Bounds at every coupling for a quadratic-plus-quartic potential in two dimensions

A particle in two dimensions has H = −∇² + V with V = −4r² + gr⁴ (ħ²/2m = 1). E₀ is its lowest energy. Enclose E₀ for every g > 0 between two values of a single function.

Bounds are rounded outwards (lower ones down, upper ones up). Percentage gaps come from the rounded numbers as printed.

The ground state has no node, so work among radial states. Here ∇²ψ = ψ″ + ψ′/r, with weight r.

With s = √⟨r²⟩, the uncertainty principle puts the kinetic energy at or above 1/s², and ⟨r⁴⟩ ≥ s⁴. So E₀ ≥ ε(g), the minimum of Φ(s) = gs⁴ − 4s² + 1/s². Setting Φ′ = 0 gives
  g = 2/s² + 1/(2s⁶) and ε = 3/(2s²) − 2s²
which is the global minimum, as Φ(t) − ε = (t² − s²)²[1/s⁴ + gt²]/t².

The state ψ = e^(−ar²/2) with a = 1/s² saturates the first inequality, but has ⟨r⁴⟩ = 2/a² = 2s⁴. So ε(g) ≤ E₀ ≤ ε(2g), and as g → ∞ the ratio of the bounds tends to 2^(1/3) ≈ 1.26. At g = 1/10, 1 and 10, Φ is least near s = 4.474, 1.453 and 0.6697, and at 2 times those couplings near 3.166, 1.086 and 0.5743.

At three couplings, the last bounds on E₀ and their gap as a share of the kinetic energy are
g | lower | upper | numerical (uncertified) | kinetic energy (uncertified) | gap
1/10 | −40.0 | −19.9 | −37.2 | 1.37 | 1467%
1 | −3.52 | −1.08 | −1.67 | 1.01 | 242%
10 | 2.44 | 3.89 | 3.75 | 2.97 | 49%